Symmetry sectors of spinless fermions on a triangular prism

The bonds ⟨ij⟩ are 1–2, 1–3, 1–4, 2–3, 2–5, 3–6, 4–5, 4–6, 5–6. N fermions have H = Σ [V nᵢnⱼ − t(cᵢ†cⱼ + cⱼ†cᵢ)]. Enclose the lowest eigenvalue E₀, and find its symmetry, for
  (a) N = 4; t = −1; V = 1
  (b) N = 4; t = −1 on 1–4, 2–5, 3–6 and −2 elsewhere; V = 6
  (c) N = 4; t = 2; V = −1 on 1–4, 2–5, 3–6 and −4 elsewhere

The distance from E₀ to the levels of any other sector is rounded down.

(a) Label each site by its occupation, and order the creation operators by site. A symmetry relabels them, and reordering gives a sign. Split the 15 states by their signs under the site swap (1 4)(2 5)(3 6) and the site swap (1 4)(2 6)(3 5). In a sector, the amplitudes of a few configurations fix the rest, and each row below gives Hψ at one of them.

Sector (+ +), on 111010, 110110, 110101, 110011, 011011: [[3, 0, 0, 0, 0], [0, 4, 2, −2, 0], [0, 2, 3, 2, 0], [0, −1, 1, 2, −1], [0, 0, 0, −4, 4]]. Its characteristic polynomial is x⁵ − 16x⁴ + 89x³ − 188x² + 58x + 168 = (x − 3)(x² − 5x − 4)(x² − 8x + 14). The factor x² − 5x − 4 first vanishes at 5/2 − √41/2 ≈ −0.70 and x² − 8x + 14 first vanishes at 4 − √2 ≈ 2.59. The lowest root is 5/2 − √41/2 ≈ −0.7016.

Sector (+ −), on 111100, 111010, 110110, 110011: [[4, 2, 0, 0], [1, 5, 0, 0], [0, 0, 4, −2], [0, 0, −1, 4]]. Each diagonal entry, less the sizes of the rest of its row, gives the start of a Gershgorin disc: 2, 4, 2, 3. So no level is below 2.

Sector (− +), on 111100, 111010, 110101, 110011: [[4, 2, −2, 0], [1, 5, 0, −2], [−2, 0, 3, 2], [0, −2, 1, 4]]. Its polynomial is x⁴ − 16x³ + 83x² − 152x + 52 = (x² − 5x + 2)(x² − 11x + 26). The factor x² − 5x + 2 first vanishes at 5/2 − √17/2 ≈ 0.44 and x² − 11x + 26 first vanishes at 11/2 − √17/2 ≈ 3.44. The lowest root is 5/2 − √17/2 ≈ 0.4384.

Sector (− −), on 111010, 110011: [[3, −2], [−2, 2]]. Gershgorin's discs start at 1, 0. So no level is below 0.

So E₀ = 5/2 − √41/2 ≈ −0.7016, in sector (+ +). Every level of the other sectors is at least 0.70 higher.

(b) Split the 15 states by their signs under the site swap (1 4)(2 5)(3 6) and the site swap (1 4)(2 6)(3 5).

Sector (+ +), on 111010, 110110, 110101, 110011, 011011: [[22, 0, 0, 0, 0], [0, 24, 4, −4, 0], [0, 4, 18, 4, 0], [0, −2, 2, 16, −2], [0, 0, 0, −8, 24]]. Its polynomial is x⁵ − 104x⁴ + 4252x³ − 85168x² + 832352x − 3156736 = (x − 22)(x² − 38x + 304)(x² − 44x + 472). The factor x² − 38x + 304 first vanishes at 19 − √57 ≈ 11.45 and x² − 44x + 472 first vanishes at 22 − 2√3 ≈ 18.54. The lowest root is 19 − √57 ≈ 11.4502.

Sector (+ −), on 111100, 111010, 110110, 110011: [[24, 4, 0, 0], [2, 26, 0, 0], [0, 0, 24, −4], [0, 0, −2, 20]]. Gershgorin's discs start at 20, 24, 20, 18. So no level is below 18.

Sector (− +), on 111100, 111010, 110101, 110011: [[24, 4, −2, 0], [2, 26, 0, −2], [−2, 0, 18, 4], [0, −2, 2, 20]]. Gershgorin's discs start at 18, 22, 12, 16. So no level is below 12.

Sector (− −), on 111010, 110011: [[22, −2], [−2, 16]]. Gershgorin's discs start at 20, 14. So no level is below 14.

So E₀ = 19 − √57 ≈ 11.4502, in sector (+ +). Every level of the other sectors is at least 0.54 higher.

(c) Split the 15 states by their signs under the site swap (1 4)(2 5)(3 6) and the site swap (1 4)(2 6)(3 5).

Sector (+ +), on 111010, 110110, 110101, 110011, 011011: [[−11, 0, 0, 0, 0], [0, −10, −4, 4, 0], [0, −4, −9, −4, 0], [0, 2, −2, −7, 2], [0, 0, 0, 8, −10]]. Gershgorin's discs start at −11, −18, −17, −13, −18. So no level is below −18.

Sector (+ −), on 111100, 111010, 110110, 110011: [[−13, −4, 0, 0], [−2, −15, 0, 0], [0, 0, −10, 4], [0, 0, 2, −11]]. Gershgorin's discs start at −17, −17, −14, −13. So no level is below −17.

Sector (− +), on 111100, 111010, 110101, 110011: [[−13, −4, 4, 0], [−2, −15, 0, 4], [4, 0, −9, −4], [0, 4, −2, −11]]. Its polynomial is x⁴ + 48x³ + 806x² + 5520x + 12505 = (x² + 18x + 61)(x² + 30x + 205). The factor x² + 30x + 205 first vanishes at −15 − 2√5 ≈ −19.47 and x² + 18x + 61 first vanishes at −9 − 2√5 ≈ −13.47. The lowest root is −15 − 2√5 ≈ −19.4721.

Sector (− −), on 111010, 110011: [[−11, 4], [4, −7]]. Gershgorin's discs start at −15, −11. So no level is below −15.

So E₀ = −15 − 2√5 ≈ −19.4721, in sector (− +). Every level of the other sectors is at least 1.47 higher. A bound from the fully symmetric sector alone would have been false.